Stretching zero-point energy of dimethyl peroxide

Consider the 9 bonds of dimethyl peroxide (SMILES COOC), with the dihedral C–O–O–C near 180°, leaving out all other motion: 1 and 2 are C–O (1.402 Å, a = 1.99 Å⁻¹); 3 is O–O (1.455 Å, a = 1.99 Å⁻¹); 4, 5, 6 and 7 are C–H (1.105 Å, a = 1.96 Å⁻¹); 8 and 9 are C–H (1.101 Å, a = 1.92 Å⁻¹). With Δrᵢ a bond's extension and aᵢ its Morse parameter, let xᵢ = aᵢΔrᵢ ∈ ℝ, pᵢ = −i∂/∂xᵢ and yᵢ = 1 − exp(−xᵢ). Wilson's kinetic matrix and B3LYP/def2-SVP force constants, rounded and without couplings under 0.4%, give symmetric matrices g and f. In cm⁻¹, H = p·gp + y·fy, with

p·gp = 9.74(p₁² + p₂²) + 8.35p₃² + 69.7(p₄² + p₅² + p₆² + p₇²) + 66.8(p₈² + p₉²) − 2.2(p₁p₃ + p₂p₃) − 4.1(p₁p₄ + p₁p₅ + p₂p₆ + p₂p₇) − 2.8(p₁p₈ + p₂p₉) − 3.6(p₄p₅ + p₆p₇) − 3.5(p₄p₈ + p₅p₈ + p₆p₉ + p₇p₉),
y·fy = 35500(y₁² + y₂²) + 26400y₃² + 33600(y₄² + y₅² + y₆² + y₇²) + 36500(y₈² + y₉²) + 960y₁y₂ + 3000(y₁y₃ + y₂y₃) + 3300(y₁y₄ + y₁y₅ + y₂y₆ + y₂y₇) + 2000(y₁y₈ + y₂y₉) − 770(y₃y₈ + y₃y₉) + 620(y₄y₅ + y₆y₇) + 300(y₄y₈ + y₅y₈ + y₆y₉ + y₇y₉).

Bound its lowest eigenvalue E. All claims are about this model, not about experiment.

Bounds, including any figure marked "at least", are rounded outwards (lower ones down, upper ones up); within lower bounds, ε and d·η/2 are rounded up, and the bonds' energies down. The percentages below come from the printed numbers.

Uncoupled, each bond would be a Morse oscillator with energy √(gᵢᵢfᵢᵢ) − gᵢᵢ/4, in all 2·585.587 + 467.423 + 4·1512.908 + 2·1544.774 = 10779.777. Since |2gᵢⱼpᵢpⱼ| ≤ ε(gᵢᵢpᵢ² + gⱼⱼpⱼ²) for ε = |gᵢⱼ|/√(gᵢᵢgⱼⱼ), and likewise for f, paying for the cross terms leaves the shares (0.665, 0.665, 0.756, 0.869, 0.869, 0.869, 0.869, 0.893, 0.893) of the gᵢᵢ and (0.813, 0.813, 0.876, 0.937, 0.937, 0.937, 0.937, 0.949, 0.949) of the fᵢᵢ. So E ≥ 2·430.74 + 380.5 + 4·1365.76 + 2·1422.53 = 9550.08, and with one quantum in bond 3 the next level is at least 10301.62.

Completing a square with any vector field F(x) gives p·gp ≥ div F − F·g⁻¹F. Take F = N(y − η) for a matrix N with diagonal d, so that div F = Σdᵢ(1 − yᵢ), and put η = f⁻¹d/2. What remains is a quadratic form, and

E ≥ tr N − d·η/2 whenever f − Nᵀg⁻¹N ⪰ 0.

For N = diag(520.7, 520.7, 403.3, 1473.1, 1473.1, 1473.1, 1473.1, 1501.1, 1501.1) that matrix has the pivots 6760, 6760, 5670, 2060, 1690, 2060, 1680, 521, 3.05, and E ≥ 10339.3 − 97.49. The choice N = √(gf) makes the matrix vanish. Its trace is half the sum of the harmonic frequencies 918.7, 1158.2, 1178.7, 3006.5, 3006.6, 3085.6, 3085.6, 3142.8, 3142.9, which before their rounding is at least 10862.72. It has d = (580.20, 580.20, 465.15, 1528.95, 1528.95, 1528.95, 1528.95, 1560.69, 1560.69) and η = (0.00507, 0.00507, 0.00885, 0.0222, 0.0222, 0.0222, 0.0222, 0.0212, 0.0212), whose unrounded values give d·η/2 ≤ 105.91.

From above, take the product of exp(−bᵢ(1 − mᵢ)xᵢ + bᵢyᵢ), with b = (60.37, 60.37, 56.23, 21.96, 21.96, 21.96, 21.96, 23.38, 23.38) and means ⟨y⟩ = m = (0.00517, 0.00517, 0.00892, 0.0222, 0.0222, 0.0222, 0.0222, 0.0212, 0.0212). Its energy is 5339.57 (kinetic) + 5337.90 (variances) + 106.19 (m·fm). Ritz's method multiplies it by polynomials in y. Each distance below is to the best opposite bound, 10756.81 or 10756.94, relative to the anharmonic correction 105.91.

method | bound | distance | time
N diagonal | ≥ 10241.81 | 486% | 40 ms
N on bonds that meet (37 entries) | ≥ 10731.5 | 24% | 90 ms
N full (81 entries) | ≥ 10756.81 | 0.12% | 30 ms
degree 0 (1 function) | ≤ 10783.7 | 25% | 60 ms
degree 2 (55 functions) | ≤ 10757.60 | 0.75% | 70 ms
degree 4 (715 functions) | ≤ 10756.95 | 0.13% | 100 ms
degree 6 (5005 functions) | ≤ 10756.94 | 0.12% | 500 ms

Temple's inequality cannot start, since 10301.62 is 455 below the trial energy. So 10756.81 ≤ E ≤ 10756.94 for dimethyl peroxide, and the uncoupled value is too high by at least 22.

Forcing some entries of N to zero, and maximizing its trace again, shows what the 5 kinds of pair with the largest |NᵢⱼNⱼᵢ| are worth; the loss is the fall in the lower bound. Couplings are relative to the geometric mean of the diagonal, and the correlation of the y's is the Ritz state's.

pairs | bonds | in g | in f | correlation | loss
(1,4) (1,5) (2,6) (2,7) | C–O, C–H | −0.079 | 0.048 | −0.057 | 86
(1,3) (2,3) | C–O, O–O | −0.122 | 0.049 | −0.085 | 53
(4,8) (5,8) (6,9) (7,9) | C–H, C–H | −0.026 | 0.004 | −0.014 | 93
(4,5) (6,7) | C–H, C–H | −0.026 | 0.009 | −0.016 | 52
(1,8) (2,9) | C–O, C–H | −0.055 | 0.028 | −0.038 | 47

For other masses, recalculate the full N, and the Ritz value at degree 6 with b and m adapted to the new g. A deuteron on bond 4 makes g₄₄ = 37.6 and 10356.59 ≤ E ≤ 10356.72. A deuteron on bond 8 makes g₈₈ = 35.99 and 10348.10 ≤ E ≤ 10348.22. In this model deuterium therefore prefers bond 8 (C–H), by at least 8.3 cm⁻¹.

Gaps and ratios use the printed bounds unless stated. Intermediate decimals and uncertified values are each rounded from full precision. The final lower bound is that of the full N, kept to eight decimals.